Ising model on the square lattice, with J₁, J₂, J₃, J₆ and h

The infinite square lattice consists of the integer points (x, y), with metric R² = x² + y². Each site has a spin σ = ±1, and H = Σ J σᵢσⱼ − Σ h σᵢ, counting each pair once, with couplings labelled by symmetry class.

class | R² | example | pairs per site
1 | 1 | (0,0) to (1,0) | 2
2 | 2 | (0,0) to (1,1) | 2
3 | 4 | (0,0) to (2,0) | 2
6 | 9 | (0,0) to (3,0) | 2

Bound the ground-state energy per site, E₀, for (J₁, J₂, J₃, J₆, h) = (−4, −1, 2, 2, 1), (8, 3, 3, 1, 4), (10, 2, 3, −1, 53) and (3, 1, 1, −1, 1).

With spatial averages M = ⟨σ⟩ and C = ⟨σᵢσⱼ⟩, the energy per site is E = 2J₁C₁ + 2J₂C₂ + 2J₃C₃ + 2J₆C₆ − hM. An inequality that holds in every state of a small cluster can be averaged over all the cluster's symmetry images. That makes it a linear constraint on these moments in any configuration, periodic or not. Below, a, b, c, … are the values on a cluster's sites, in order, and brackets give the classes of their pairs. Each step adds a constraint that the last optimum violates, and minimizes E again. The steps were picked from a wider search, with the final certificate known.

For (−4, −1, 2, 2, 1), E = −M − 8C₁ − 2C₂ + 4C₃ + 4C₆. Term by term, E ≥ −19 at the moments (M, C₁, C₂, C₃, C₆) = (1, 1, 1, −1, −1).
On the pair a (0,0), b (3,0) [in class 6], L₁ = ⟨(1−a)(1−b)⟩ = 1 − 2M + C₆ ≥ 0. It was −2 at the last optimum; now linear programming gives E ≥ −18 at (0, 1, 1, −1, −1).
On the straight row a (0,0), b (1,0), c (2,0) [ab, bc in class 1; ac in 3], ⟨(a−b+c)²⟩ = 3 − 4C₁ + 2C₃ ≥ 1, as the sum is odd, so L₂ = 1 − 2C₁ + C₃ ≥ 0. It was −2; now E ≥ −10 at (0, 1, 1, 1, −1).
On (0,0), (1,0), (3,0) [ab in 1; bc in 3; ac in 6], (a−b+c)² ≥ 1 gives L₃ = 1 − C₁ − C₃ + C₆ ≥ 0. It was −2, but (0, 1/3, 1, −1/3, −1) still reaches −10.
On (0,0), (2,0), (1,1) [ac, bc in 2; ab in 3], (a+b−c)² ≥ 1 gives L₄ = 1 − 2C₂ + C₃ ≥ 0. It was −4/3; now E ≥ −26/3 at (0, 1/3, 1/3, −1/3, −1).
The certificate is E + 26/3 = (1/2)L₁ + (11/3)L₂ + (2/3)L₃ + L₄ + (17/6)(1 + C₆), in which no term is negative. From above, a search of periodic cells suggests σ = −1 only where x − y ≡ 0, 1, 2 mod 6 (6-site cell). Per cell 4 of 12, 4 of 12, 8 of 12 and 12 of 12 pairs are antiparallel, which matches the optimum, so E₀ = −26/3.
Relative to the ordering energy (a uniformly random configuration’s energy minus this one’s), 26/3, the gap went 119%, 108%, 15%, 15%, 0, and dropping one constraint reopens it to 12% (L₁), 85% (L₂), 15% (L₃) or 15% (L₄). For general couplings the multipliers are h/2 on L₁, (J₂ + 2J₃ − 2J₁)/3 on L₂, (−2J₁ − 2J₂ − 4J₃)/3 on L₃, −J₂ on L₄ and (4J₁ + 4J₂ + 8J₃ + 12J₆ − 3h)/6 on (1 + C₆). Varying h alone, the proof holds for 0 ≤ h ≤ 20/3. Above 20/3 the structure is beaten by σ = +1 everywhere, with moments (1, 1, 1, 1, 1).

For (8, 3, 3, 1, 4), E = −4M + 16C₁ + 6C₂ + 6C₃ + 2C₆. With L₁ to L₄, E ≥ −30 at (1, −1, −1, −1, 1).
On (0,0), (2,0) [in class 3], L₅ = ⟨(1−a)(1−b)⟩ = 1 − 2M + C₃ ≥ 0. It was −2, but (0, −1, −1, −1, −1) still reaches −30.
On the sites of L₂, (a+b+c)² ≥ 1 gives L₆ = 1 + 2C₁ + C₃ ≥ 0. It was −2; now E ≥ −18 at (1, −1, −1, 1, 1).
On (0,0), (1,0), (0,1) [ab, ac in 1; bc in 2], (a+b+c)² ≥ 1 gives L₇ = 1 + 2C₁ + C₂ ≥ 0. It was −2; now E ≥ −14 at (0, 0, −1, −1, −1).
On the sites of L₄, (a+b+c)² ≥ 1 gives L₈ = 1 + 2C₂ + C₃ ≥ 0. It was −2; now E ≥ −34/3 at (1/3, −1/3, −1/3, −1/3, −1/3).
On the square a (0,0), b (1,0), c (0,1), d (1,1) [ab, ac, bd, cd in 1; ad, bc in 2], ⟨(a+b+c+d−1)²⟩ = 5 − 8M + 8C₁ + 4C₂ ≥ 1, so L₉ = 1 − 2M + 2C₁ + C₂ ≥ 0. It was −2/3, but (0, −1/3, −1/3, −1/3, −1) still reaches −34/3.
On the sites of L₃, (a+b+c)² ≥ 1 gives L₁₀ = 1 + C₁ + C₃ + C₆ ≥ 0. It was −2/3; now E ≥ −10 at (0, −1/3, −1/3, −1/3, −1/3).
On the centred square a (0,−1), b (−1,0), c (0,0), d (1,0), e (0,1) [ac, bc, cd, ce in 1; ab, ad, be, de in 2; ae, bd in 3], ⟨(a+b+c+d+e)²⟩ = 5 + 8C₁ + 8C₂ + 4C₃ ≥ 1, so L₁₁ = 1 + 2C₁ + 2C₂ + C₃ ≥ 0. It was −2/3; now E ≥ −9 at (0, −1/2, 0, 0, −1/2).
The certificate is E + 9 = (5/2)L₆ + L₇ + 2L₉ + 2L₁₀ + (3/2)L₁₁. Take σ = −1 only where 2x + y ≡ 0, 1 mod 4 (4-site cell). Per cell 6 of 8, 4 of 8, 4 of 8 and 6 of 8 pairs are antiparallel, which matches the optimum, so E₀ = −9.
Relative to the ordering energy, 9, the gap went 233%, 233%, 100%, 56%, 26%, 26%, 11%, 0, and dropping one constraint reopens it to 19% (L₆), 11% (L₇), 11% (L₉), 11% (L₁₀) or 11% (L₁₁). The simpler choice of σ = −1 only where x + y ≡ 0 mod 2 (2-site √2×√2 cell) has moments (0, −1, 1, 1, −1), so the certificate's nonzero term is L₁₁ = 2, and it lies (3/2)·2 = 3 above the lower bound.

For (10, 2, 3, −1, 53), E = −53M + 20C₁ + 4C₂ + 6C₃ − 2C₆. With L₁ to L₁₁, E ≥ −45 at (1, 0, 1, 1, 1).
On (0,0), (1,0) [in class 1], L₁₂ = ⟨(1−a)(1−b)⟩ = 1 − 2M + C₁ ≥ 0. It was −1; now E ≥ −33 at (1, 1, −1, 1, 1).
On (0,0), (1,1) [in class 2], L₁₃ = ⟨(1−a)(1−b)⟩ = 1 − 2M + C₂ ≥ 0. It was −2; now E ≥ −57/2 at (1/2, 0, 0, 0, 1).
On the sites of L₁₁, ⟨(a+b+c+d+e−2)²⟩ = 9 − 20M + 8C₁ + 8C₂ + 4C₃ ≥ 1, so L₁₄ = 2 − 5M + 2C₁ + 2C₂ + C₃ ≥ 0. It was −1/2; now E ≥ −139/5 at (3/5, 1/5, 1/5, 1/5, 1).
On a (−1,0), b (0,0), c (1,0), d (2,0), e (0,1), f (1,1), g (2,1), add these lines, whose means follow the arrows:
  −3(b + d + e + g) − 4(c + f) → −20M
  2(cd + cf) + ab + bc + be + dg + ef + fg → 10C₁
  2df + ae + bf + ce + cg → 6C₂
  eg − ac → 0, in class 3
  −2ad → −2C₆
  bg − af → 0, in a further class 4, with R² = 5
Over 2⁷ states the least sum is −10, so L₁₅ = 5 − 10M + 5C₁ + 3C₂ − C₆ ≥ 0. It was −2/5; now E ≥ −82/3 at (2/3, 1/3, 1/3, 1/3, 1).
On a (0,−1), b (1,−1), c (−1,0), d (0,0), e (1,0), f (2,0), g (0,1), k (1,1), add:
  −4(c + f) − 10(a + b + d + e + g + k) → −68M
  3(ad + be + cd + dg + ef + ek) + 2(ab + de + gk) → 24C₁
  3(ac + bf + cg + fk) + 2(ae + bd + dk + eg) → 20C₂
  3(ag + bk) − (ce + df) → 4C₃
  −4cf → −4C₆
  2(ak + bg) − (af + bc + ck + fg) → 0, in class 4
Over 2⁸ states the least sum is −32, so L₁₆ = 8 − 17M + 6C₁ + 5C₂ + C₃ − C₆ ≥ 0. It was −1/3; now E ≥ −245/9 at (5/9, 1/9, 1/3, 1/9, 1).
The certificate is E + 245/9 = (17/3)L₅ + (127/9)L₁₂ + (7/9)L₁₅ + (1/3)L₁₆ + (8/9)(1 − C₆). Take σ = −1 only at (0,0), (2,2), with periods (3,0), (0,3) (9-site 3×3 cell). Per cell 8 of 18, 6 of 18, 8 of 18 and 0 of 18 pairs are antiparallel, which matches the optimum, so E₀ = −245/9.
Relative to the ordering energy, 245/9, the gap went 65%, 21%, 4.7%, 2.1%, 0.41%, 0, and dropping one constraint reopens it to 7.6% (L₅), 18% (L₁₂), 0.52% (L₁₅) or 0.41% (L₁₆). As C₃ = 1/9 + (5/3)L₅ − (14/9)L₁₂ + (10/9)L₁₅ − (2/3)L₁₆ − (4/9)(1 − C₆), any configuration within ε of E₀ has 1/9 − 2ε ≤ C₃ ≤ 1/9 + (10/7)ε.

For (3, 1, 1, −1, 1), E = −M + 6C₁ + 2C₂ + 2C₃ − 2C₆. With L₁ to L₁₆, E ≥ −5 at (0, −1/2, 0, 0, 1).
On the sites of L₁₅, add:
  −(b + c + d + e + f + g) → −6M
  bc + be + cd + cf + dg + ef + fg → 7C₁
  2ae + bf + ce + cg + df → 6C₂
  bd + eg → 2C₃
  −2ad → −2C₆
  bg − de → 0, in class 4
Over 2⁷ states the least sum is −5, so L₁₇ = 5 − 6M + 7C₁ + 6C₂ + 2C₃ − 2C₆ ≥ 0. It was −1/2; now E ≥ −59/12 at (−1/12, −1/2, 0, 0, 1).
On a (−1,0), b (0,0), c (1,0), d (2,0), e (−1,1), f (0,1), g (1,1), k (2,1), l (0,2), m (1,2), o (2,2), add:
  2(bf + ef + fl) + ab + ae + bc + cd + cg + dk + fg + gm + lm + mo → 16C₁
  7be + 2el + af + bg + cf + ck + dg + fm + gl + go + km → 18C₂
  2bl + cm + do + eg + lo − fk → 5C₃
  −2ad − 8ek → −10C₆
  2al + bm + cl + co + dm + fo − kl − 6bk → 0, in class 4
  bo − dl → 0, in a further class 5, with R² = 8
  eo − ak → 0, in a further class 7, with R² = 10
Over 2¹¹ states the least sum is −15, so L₁₈ = 15 + 16C₁ + 18C₂ + 5C₃ − 10C₆ ≥ 0. It was −3; now E ≥ −24/5 at (0, −3/5, 1/5, 1/5, 1).
On the sites of L₃, (a+b−c)² ≥ 1 gives L₁₉ = 1 + C₁ − C₃ − C₆ ≥ 0. It was −4/5; now E ≥ −41/9 at (1/9, −1/3, 1/9, −1/3, 1).
The certificate is E + 41/9 = (16/9)L₆ + (1/6)L₁₇ + (1/18)L₁₈ + (7/18)L₁₉ + (13/18)(1 − C₆). Take σ = −1 only at (0,0), (2,0), (1,1), (0,2), with periods (3,0), (0,3) (9-site 3×3 cell). Per cell 12 of 18, 8 of 18, 12 of 18 and 0 of 18 pairs are antiparallel, which matches the optimum, so E₀ = −41/9.
Relative to the ordering energy, 41/9, the gap went 9.8%, 7.9%, 5.4%, 0, and dropping one constraint reopens it to 20% (L₆), 2.4% (L₁₇), 2.4% (L₁₈) or 5.4% (L₁₉). For general couplings the multipliers are (6J₁ − 7J₂ + 6J₃ − h)/9 on L₆, h/6 on L₁₇, (2J₂ − h)/18 on L₁₈, (12J₁ − 4J₂ − 24J₃ − h)/18 on L₁₉ and (24J₃ + 5h − 12J₁ − 16J₂ − 36J₆)/18 on (1 − C₆). Varying h alone, the proof holds for 0 ≤ h ≤ 2. Above 2 the structure is beaten by σ = −1 only where x − y ≡ 0 mod 3 (3-site cell), with moments (1/3, −1/3, 1/3, −1/3, 1).

The searches whose results were kept took 0.7 s.